Sobolev-type inequalities for a cubic-plus-quartic potential in two dimensions

A particle in two dimensions has H = −∇² + V with V = r⁴/4 + 4r³ (ħ²/2m = 1). E₀ is its lowest energy with angular momentum ℓ = 1. Bound E₀ from below by integrals over the classically allowed region.

Bounds are rounded outwards (lower ones down, upper ones up), and integrals are rounded up. Gaps and percentages come from the rounded numbers as printed.

Writing ψ = re^(iθ)f(r) makes f a radial function in 4 dimensions, with ∇²f = f″ + 3f′/r and weight r³.

On the line, a well −v binds with energy at most κ², where κ^(2p − 1) = Cₚ∫vᵖ, C₁ = 1/2, C₂ = 3/16 and C₃ = 5/36 (Keller's sharp form of Sobolev's inequality). In the variable ln r, H ≥ μ says that the well r²(μ − V) binds with κ ≤ 1. V increases, so for μ = V(R) it is enough that Cₚ∫r^(2p − 1)(μ − V)ᵖ dr over (0, R) is at most 1.

With r = Rs, μ − V = a(1 − s⁴) + b(1 − s³), where a = R⁴/4 and b = 4R³. Let Iₚ = ∫r^(2p − 1)(μ − V)ᵖ over (0, R).

I₁ = R²(a/3 + 3b/10) = R⁶/12 + 6R⁵/5. At R = 1.09, with each term rounded up, that is at most 0.14 + 1.847 = 1.987, within the allowed 2, so E₀ ≥ (1/4)·1.09⁴ + 4·1.09³ > 5.533.

I₂ = R⁴(a²/12 + 45ab/308 + 9b²/140) = R¹²/192 + 45R¹¹/308 + 36R¹⁰/35. At R = 1.15, with each term rounded up, that is at most 0.028 + 0.68 + 4.162 = 4.87, within the allowed 16/3, so E₀ ≥ (1/4)·1.15⁴ + 4·1.15³ > 6.520.

I₃ = R⁶(8a³/315 + 1532a²b/23205 + 179ab²/3120 + b³/60) = R¹⁸/2520 + 383R¹⁷/23205 + 179R¹⁶/780 + 16R¹⁵/15. At R = 1.1, with each term rounded up, that is at most 0.003 + 0.084 + 1.055 + 4.456 = 5.598, within the allowed 36/5, so E₀ ≥ (1/4)·1.1⁴ + 4·1.1³ > 5.690.

Upper bound. The mean energy of any trial state is at least E₀. The state f = e^(−a²r²/2) has ⟨rⁿ⁺²⟩/⟨rⁿ⟩ = (n + 4)/(2a²) and ⟨r⟩ = 3√π/(4a), and kinetic energy 2a². So ⟨H⟩ = 2a² + 3/(2a⁴) + 15√π/(2a³), which has a minimum near a = 1.61, and a = 8/5 gives E₀ ≤ 128/25 + 1875/8192 + 1875√π/1024 < 8.595.

So 6.520 ≤ E₀ ≤ 8.595, a gap of 24% of the height above the bottom of the well. Numerically (uncertified) E₀ ≈ 8.5650. On the same scale the lower bounds 5.533, 6.520 and 5.690 miss it by 35%, 24% and 34%, and the upper by 0.35%.